Which excitation classes a density-matrix bound needs: cyclic Ge₃, (6e, 6o)

The model geometry is C2v, with these bond lengths in Å: Ge1–Ge2, Ge2–Ge3 2.30; Ge1–Ge3 2.98. H is the Coulomb Hamiltonian of 6 electrons in the 6 natural orbitals of a ¹A₁ CASSCF/cc-pVDZ solution, with 45 inner orbitals (18 a₁, 5 a₂, 8 b₁, 14 b₂) kept full. This finite model is defined by its integrals in double precision, and its lower bounds say nothing about the continuum.

Orbitals (C2v labels; main atomic weights):
1 (b₂): σ*(Ge1–Ge3); Ge1/Ge3 4s 76%, Ge1/Ge3 4p 24%
2 (a₁): mixed; Ge1/Ge3 4s 73%, Ge1/Ge3 4p 22%
3 (a₁): mixed; Ge1/Ge3 4p 40%, Ge2 4p 34%
4 (a₁): mixed; Ge1/Ge3 4p 57%, Ge2 4p 37%
5 (b₂): σ*(Ge1–Ge3); Ge1/Ge3 4p 91%
6 (a₂): π*(Ge1–Ge3); Ge1/Ge3 4p 89%, non-valence 11%

The determinant Φ with occupations |222000⟩ lies at −6225.9592 hartree. E is H's lowest singlet eigenvalue, in millihartree (mEh) from there, and −E will be called the correlation energy. If operators are sorted by whether each index is filled or empty in Φ, which classes tighten the lower bound?

Energy bounds are rounded outwards (lower ones down, upper ones up). The gaps and percentages that follow come from the printed numbers.

⟨H⟩ is linear in the one- and two-electron density matrices (the moments), so its minimum under conditions that every state obeys is a lower bound, here certified in interval arithmetic. The minimizing moments are called the optimum. With annihilators a, occupations n = a†a and their total N, ⟨B†B⟩ ≥ 0 for any linear combination B of monomials aa (D), a†a† (Q) or a†a (G). For aaa (T1) or a†aa (T2), the three-electron terms cancel in ⟨B†B + BB†⟩ ≥ 0. The moments are spin-invariant, and obey the sum rules ⟨X(N − 6)⟩ = ⟨XS_z⟩ = 0 for X = 1 or a†a.

Full CI (56 ¹A₁ functions) gives a state Ψ with the leading weights |222000⟩ 0.931, |220200⟩ 0.044, |112110⟩ 0.0072, |202020⟩ 0.0036, |022020⟩ 0.0032, |022002⟩ 0.0032 and occupations 1.977, 1.977, 1.906, 0.101, 0.027, 0.012. Ψ proves E ≤ −36.3198 and is numerically exact, so a lower bound's gap to that is its own slack. DQG gives E ≥ −44.39 in 0.04 s, a gap of 8.0702 mEh, or 22% of the correlation energy.

Write o for an annihilator on the filled orbitals 1, 2 and 3, and v for one on the empty 4, 5 and 6. The column Φ has ⟨B†B⟩, or ⟨B†B + BB†⟩, in Φ for a monomial B on distinct spin orbitals. Moments are uncertified. Barring one class of monomials from the B of DQG gives:
class | monomials | Φ | E ≥ without it | factor on the gap
oo (D) | C(6,2) = 15 | 1 | −47.63 | ×1.40
ov (D) | 6×6 = 36 | 0 | −45.30 | ×1.11
vv (D) | C(6,2) = 15 | 0 | −47.87 | ×1.43
o†o† (Q) | C(6,2) = 15 | 0 | −50.68 | ×1.78
o†v† (Q) | 6×6 = 36 | 0 | −46.67 | ×1.28
v†v† (Q) | C(6,2) = 15 | 1 | −50.61 | ×1.77
o†o (G) | 6×6 = 36 | 0 | −58.7 | ×2.77
o†v (G) | 6×6 = 36 | 0 | −66.7 | ×3.76
v†o (G) | 6×6 = 36 | 1 | −60.0 | ×2.93
v†v (G) | 6×6 = 36 | 0 | −53.85 | ×2.17

Without vv, the optimum violates D, for example on orbitals 3, 4 [mixed] and 5 [σ*(Ge1–Ge3)]. Take B₁ = a₃↓a₃↑, B₂ = a₄↓a₄↑ and B₃ = a₅↓a₅↑.
rounded mean of | Ψ | optimum
B₁†B₁ = n₃↑n₃↓ | 0.952 | 0.936
B₂†B₂ = n₄↑n₄↓ | 0.047 | 0.053
B₃†B₃ = n₅↑n₅↓ | 0.009 | 0.016
B₁†B₂ = a†₃↑a†₃↓a₄↓a₄↑ | −0.205 | −0.217
B₁†B₃ = a†₃↑a†₃↓a₅↓a₅↑ | −0.030 | −0.092
B₂†B₃ = a†₄↑a†₄↓a₅↓a₅↑ | 0.009 | −0.002
For B = B₁ + 3B₂ + 3B₃, the last column gives ⟨B†B⟩ = 0.936 + 9×0.053 + 9×0.016 − 6×0.217 − 6×0.092 − 18×0.002 = −0.333, against 0.208 in Ψ.

Without o†o†, the optimum violates Q, for example on orbitals 1 [σ*(Ge1–Ge3)] and 3, 4 [mixed]. Take B₁ = a†₄↑a†₄↓, B₂ = a†₃↑a†₃↓ and B₃ = a†₁↑a†₁↓.
rounded mean of | Ψ | optimum
B₁†B₁ = (1−n₄↑)(1−n₄↓) = 1 − n₄↑ − n₄↓ + n₄↑n₄↓ | 0.946 | 0.939
B₂†B₂ = (1−n₃↑)(1−n₃↓) = 1 − n₃↑ − n₃↓ + n₃↑n₃↓ | 0.046 | 0.050
B₃†B₃ = (1−n₁↑)(1−n₁↓) = 1 − n₁↑ − n₁↓ + n₁↑n₁↓ | 0.007 | 0.016
B₁†B₂ = a₄↓a₄↑a†₃↑a†₃↓ = a†₃↑a†₃↓a₄↓a₄↑ | −0.205 | −0.215
B₁†B₃ = a₄↓a₄↑a†₁↑a†₁↓ = a†₁↑a†₁↓a₄↓a₄↑ | −0.023 | −0.031
B₂†B₃ = a₃↓a₃↑a†₁↑a†₁↓ = a†₁↑a†₁↓a₃↓a₃↑ | 0.007 | −0.015
For B = B₁ + 3B₂ + 2B₃, the last column gives ⟨B†B⟩ = 0.939 + 9×0.050 + 4×0.016 − 6×0.215 − 4×0.031 − 12×0.015 = −0.141, against 0.150 in Ψ.

Without o†v, the optimum violates G, for example on orbitals 3, 4 [mixed] and 6 [π*(Ge1–Ge3)]. Take B₁ = a†₃↑a₆↓ and B₂ = a†₄↑a₆↓.
rounded mean of | Ψ | optimum
B₁†B₁ = (1−n₃↑)n₆↓ = n₆↓ − n₃↑n₆↓ | 0.000 | 0.019
B₂†B₂ = (1−n₄↑)n₆↓ = n₆↓ − n₄↑n₆↓ | 0.006 | 0.001
B₁†B₂ = −n₆↓a†₄↑a₃↑ | 0.000 | 0.023
In the last column the cross term's size exceeds the Cauchy–Schwarz limit √(0.019×0.001) = 0.004. For B = B₁ − B₂, ⟨B†B⟩ = 0.019 + 0.001 − 2×0.023 = −0.026, against 0.006 in Ψ.

Now add one three-index class to DQG. An eigenvalue is the least value of a condition's mean square over B with coefficients of norm 1, here at the DQG optimum (– if above −10⁻⁵).
class | monomials | Φ | eigenvalue | E ≥ | gap closed
ooo (T1) | C(6,3) = 20 | 1 | – | −44.39 | 0%
oov (T1) | C(6,2)×6 = 90 | 0 | −0.0065 | −42.87 | 19%
ovv (T1) | 6×C(6,2) = 90 | 0 | −0.0053 | −42.91 | 18%
vvv (T1) | C(6,3) = 20 | 1 | – | −44.39 | 0%
o†oo (T2) | 6×C(6,2) = 90 | 0 | −0.0029 | −44.10 | 3.6%
o†ov (T2) | 6×6×6 = 216 | 0 | −0.0064 | −42.77 | 20%
o†vv (T2) | 6×C(6,2) = 90 | 1 | – | −44.39 | 0%
v†oo (T2) | 6×C(6,2) = 90 | 1 | – | −44.39 | 0%
v†ov (T2) | 6×6×6 = 216 | 0 | −0.0058 | −43.10 | 16%
v†vv (T2) | 6×C(6,2) = 90 | 0 | −0.0025 | −44.22 | 2.1%

Within o†ov, the DQG optimum violates T2, for example on orbitals 1 [σ*(Ge1–Ge3)], 2, 4 [mixed] and 5 [σ*(Ge1–Ge3)]. Take B₁ = a†₁↓a₅↓a₂↑ and B₂ = a†₁↓a₄↓a₁↑ (braces are anticommutators).
rounded mean of | Ψ | DQG
{B₁†, B₁} = (1−n₁↓)n₂↑n₅↓ + n₁↓(1−n₂↑)(1−n₅↓) = n₁↓ − n₁↓n₂↑ − n₁↓n₅↓ + n₂↑n₅↓ | 0.0071 | 0.0080
{B₂†, B₂} = n₁↑(1−n₁↓)n₄↓ + (1−n₁↑)n₁↓(1−n₄↓) | 0.0033 | −0.0006
{B₁†, B₂} = [(1−n₁↓) + n₁↓]a†₂↑a†₅↓a₄↓a₁↑ = a†₂↑a†₅↓a₄↓a₁↑ | −0.0033 | −0.0053
The last column's −0.0006 for B₂ is already impossible, and the cross term makes it worse. For B = B₁ + 2B₂, ⟨B†B + BB†⟩ = 0.0080 − 4×0.0006 − 4×0.0053 = −0.0156, against 0.0071 in Ψ. Alone, this 2×2 block gives E ≥ −44.16, closing 2.8% of the gap.

Two classes in the same B also bring their cross terms. The best six of the 21 pairs within T1 or T2:
pair | their separate shares | E ≥ | gap closed
oov with ovv | 19% and 18% | −40.10 | 53%
ovv with ooo | 18% and 0% | −40.52 | 48%
o†ov with v†ov | 20% and 16% | −40.99 | 42%
o†ov with v†oo | 20% and 0% | −41.25 | 39%
oov with vvv | 19% and 0% | −41.38 | 37%
o†vv with v†ov | 0% and 16% | −41.77 | 32%

Across oov and ovv, the DQG optimum violates T1, for example on orbitals 1 [σ*(Ge1–Ge3)], 3, 4 [mixed] and 5 [σ*(Ge1–Ge3)]. Take B₁ = a₅↓a₄↑a₃↑ and B₂ = a₄↓a₃↑a₁↑.
rounded mean of | Ψ | DQG
{B₁†, B₁} = n₃↑n₄↑n₅↓ + (1−n₃↑)(1−n₄↑)(1−n₅↓) = 1 − n₃↑ − n₄↑ − n₅↓ + n₃↑n₄↑ + n₃↑n₅↓ + n₄↑n₅↓ | 0.0038 | 0.0006
{B₂†, B₂} = n₁↑n₃↑n₄↓ + (1−n₁↑)(1−n₃↑)(1−n₄↓) | 0.0028 | 0.0000
{B₁†, B₂} = −[n₃↑ + (1−n₃↑)]a†₄↑a†₅↓a₄↓a₁↑ = −a†₄↑a†₅↓a₄↓a₁↑ | −0.0001 | −0.0037
In the last column B₂ has a mean square of about zero, which by Cauchy–Schwarz leaves no room for such a cross term. For B = B₁ + B₂, ⟨B†B + BB†⟩ = 0.0006 + 0.0000 − 2×0.0037 = −0.0068, against 0.0064 in Ψ. Alone, this 2×2 block gives E ≥ −44.27, closing 1.5% of the gap.

Across ovv and ooo, the DQG optimum violates T1, for example on orbitals 1 [σ*(Ge1–Ge3)], 2, 3, 4 [mixed] and 5 [σ*(Ge1–Ge3)]. Take B₁ = a₃↑a₂↑a₁↓ and B₂ = a₅↓a₄↑a₃↑.
rounded mean of | Ψ | DQG
{B₁†, B₁} = n₁↓n₂↑n₃↑ + (1−n₁↓)(1−n₂↑)(1−n₃↑) = 1 − n₁↓ − n₂↑ − n₃↑ + n₁↓n₂↑ + n₁↓n₃↑ + n₂↑n₃↑ | 0.935 | 0.938
{B₂†, B₂} = n₃↑n₄↑n₅↓ + (1−n₃↑)(1−n₄↑)(1−n₅↓) | 0.004 | 0.001
{B₁†, B₂} = [n₃↑ + (1−n₃↑)]a†₁↓a†₂↑a₅↓a₄↑ = a†₁↓a†₂↑a₅↓a₄↑ | 0.044 | 0.068
In the last column the cross term's size exceeds the Cauchy–Schwarz limit √(0.938×0.001) = 0.031. For B = B₁ − 9B₂, ⟨B†B + BB†⟩ = 0.938 + 81×0.001 − 18×0.068 = −0.205, against 0.467 in Ψ. Alone, this 2×2 block gives E ≥ −44.18, closing 2.6% of the gap.

From the best pair, classes are added according to the eigenvalue that they expose at the last optimum.
added | eigenvalue | spin-adapted operators | E ≥ | gap over −E | DQG gap closed | seconds
oov, ovv | −0.010 | 72 | −40.10 | 10% | 53% | 0.05
ooo | −0.011 | 81 | −37.957 | 4.5% | 80% | 0.06
v†ov | −0.0018 | 162 | −37.776 | 4.0% | 82% | 0.08
o†oo | −0.0021 | 198 | −37.609 | 3.5% | 84% | 0.09
o†vv | −0.0032 | 234 | −37.276 | 2.6% | 88% | 0.09
o†ov | −0.0014 | 315 | −36.722 | 1.1% | 95% | 0.2
vvv | −0.00044 | 324 | −36.681 | 0.99% | 96% | 0.2
v†oo | −0.00021 | 360 | −36.603 | 0.78% | 96% | 0.2
v†vv | −0.00039 | 396 | −36.4608 | 0.39% | 98% | 0.2

With 18% of the operators, oov and ovv bring 54% of what all of T1 and T2 bring.